¹⁹F in the d5/2–s1/2–d3/2 shell model with a Gaussian force, spin 11/2

¹⁹F is modelled as one proton and two neutrons outside an inert ¹⁶O core, in the finite basis of the orbits 0d5/2, 1s1/2 and 0d3/2 at ε = 0, 0.9 and 5.1 MeV. They interact only through the force v exp(−r₁₂²/(0.8 b)²), for oscillator orbitals of length b, with v = −48, −32, −8 and 20 MeV in triplet-even, singlet-even, triplet-odd and singlet-odd states. Bound E, the lowest of the 6 levels with spin I = 11/2.

Bounds are rounded outwards (lower ones down, upper ones up). Gaps come from the printed numbers, and each set of other percentages is rounded to sum to 100%, counting any unlisted rest.

Diagonal elements of the interaction V, in MeV:
d5/2–d5/2, J = 0…5: −1.98, −1.19, −0.71, −1.04, −0.40, −2.24
d5/2–s1/2, J = 2, 3: −0.57, −2.08 (T = 0) and −0.90, −0.17 (T = 1)
d5/2–d3/2, J = 1…4: −3.43, −1.78, −0.85, −2.24 (T = 0) and −0.29, −0.46, −0.12, −1.22 (T = 1)
s1/2–s1/2, J = 0, 1: −1.65, −2.47
s1/2–d3/2, J = 1, 2: −2.08, −1.08 (T = 0) and −0.17, −0.66 (T = 1)
d3/2–d3/2, J = 0…3: −1.42, −1.11, −0.43, −1.82
Between J = 0 pairs in d5/2, s1/2, d3/2, V ≈ [−1.98, −0.61, −1.38; −0.61, −1.65, −0.49; −1.38, −0.49, −1.42].

Average over all determinants of protons (d5/2)¹, neutrons (d5/2)². Pair counts times means of the unrounded V, isospin 0 then 1, are (7/6)·(−1.689) + (11/6)·(−0.606) for d5/2–d5/2. With Σε = 0, this centroid, taken without regard to spin, is −3.08.

H is the sum over 3 pairs of V + (ε₁ + ε₂)/2, whose lowest eigenvalues, with their (J, T), are at least −3.657 (1, 0), −2.577 (0, 1), −2.566 (3, 0) and −2.241 (5, 0). So E ≥ 3·(−3.657) ≥ −10.98.

Minimizing ⟨H⟩ over two-body density matrices that obey necessary conditions gives a lower bound. Coupled to good angular momentum, the matrix has 63 entries, with ⟨I²⟩ = 143/4 (which fixes the spin only on average) and ⟨T²⟩ ≥ 3/4. D, Q and G require ⟨O†O⟩ ≥ 0 for O = aa, a†a† and a†a, and T1 and T2 require ⟨O†O + OO†⟩ ≥ 0 for a†a†a† and a†a†a, in blocks labelled by the rank and isospin of O. Where a row's optimum clearly violates a block not yet imposed, one is named.
conditions | blocks, largest size | E ≥ | gap | violated eigenvalue | time
D | 10, 5 | −5.66 | 42% | G(1, 0): −0.053 | 30 ms
DQ | 20, 5 | −5.66 | 42% | G(1, 0): −0.053 | 50 ms
DG | 22, 8 | −5.46 | 38% | T2(3/2, 1/2): −0.012 | 0.1 s
DQG | 32, 8 | −5.46 | 38% | T2(3/2, 1/2): −0.012 | 0.1 s
+T1 | 45, 22 | −5.46 | 38% | T2(3/2, 1/2): −0.012 | 0.2 s
+T2 | 60, 66 | −5.36 | 36% | – | 1 s
From above, diagonalization (8 states, 10 ms) gives −3.48. So −5.36 ≤ E ≤ −3.48 MeV, with the lower bound from the +T2 row, whose own certificate isn't printed. Gaps to that upper bound are shares of 5.18 MeV, the depth of V's lowest eigenvalue.

In the trial state, the DQG certificate's squares make up its gap of 1.98 MeV (D 65%, G 35%). Of its 12 G blocks, these matter most. Listed, from unrounded values, are the lowest eigenvalue at the DQ optimum, the MeV lost if the block is dropped, its squares' value in the trial state, and the main transitions in its leading square.
block | eigenvalue | loss | value | transitions
(1, 0) | −0.05 | 0.16 | 0.39 | 82% d3/2→d5/2, 13% s1/2→s1/2, 4% d3/2→d3/2
(2, 0) | −0.01 | 0.038 | 0.29 | 70% d3/2→s1/2, 21% s1/2→d3/2, 8% s1/2→d5/2

The orbits' occupations (uncertified), and the number of pairs in the fullest J = 0 isotriplet:
optimum | d5/2 | s1/2 | d3/2 | pairs
DQ | 2.71 | 0.21 | 0.08 | 0.75
DQG | 2.82 | 0.10 | 0.07 | 0.62
+T1 | 2.82 | 0.10 | 0.07 | 0.62
+T2 | 2.83 | 0.10 | 0.07 | 0.51
diagonalization | 2.68 | 0.31 | 0.01 | 0

With ⟨H⟩ ≤ −3.48 added, the last rung proves that the lowest state has, on average, 1.85 to 3.00 nucleons in d5/2, 0.00 to 0.93 in s1/2 and 0.00 to 0.71 in d3/2.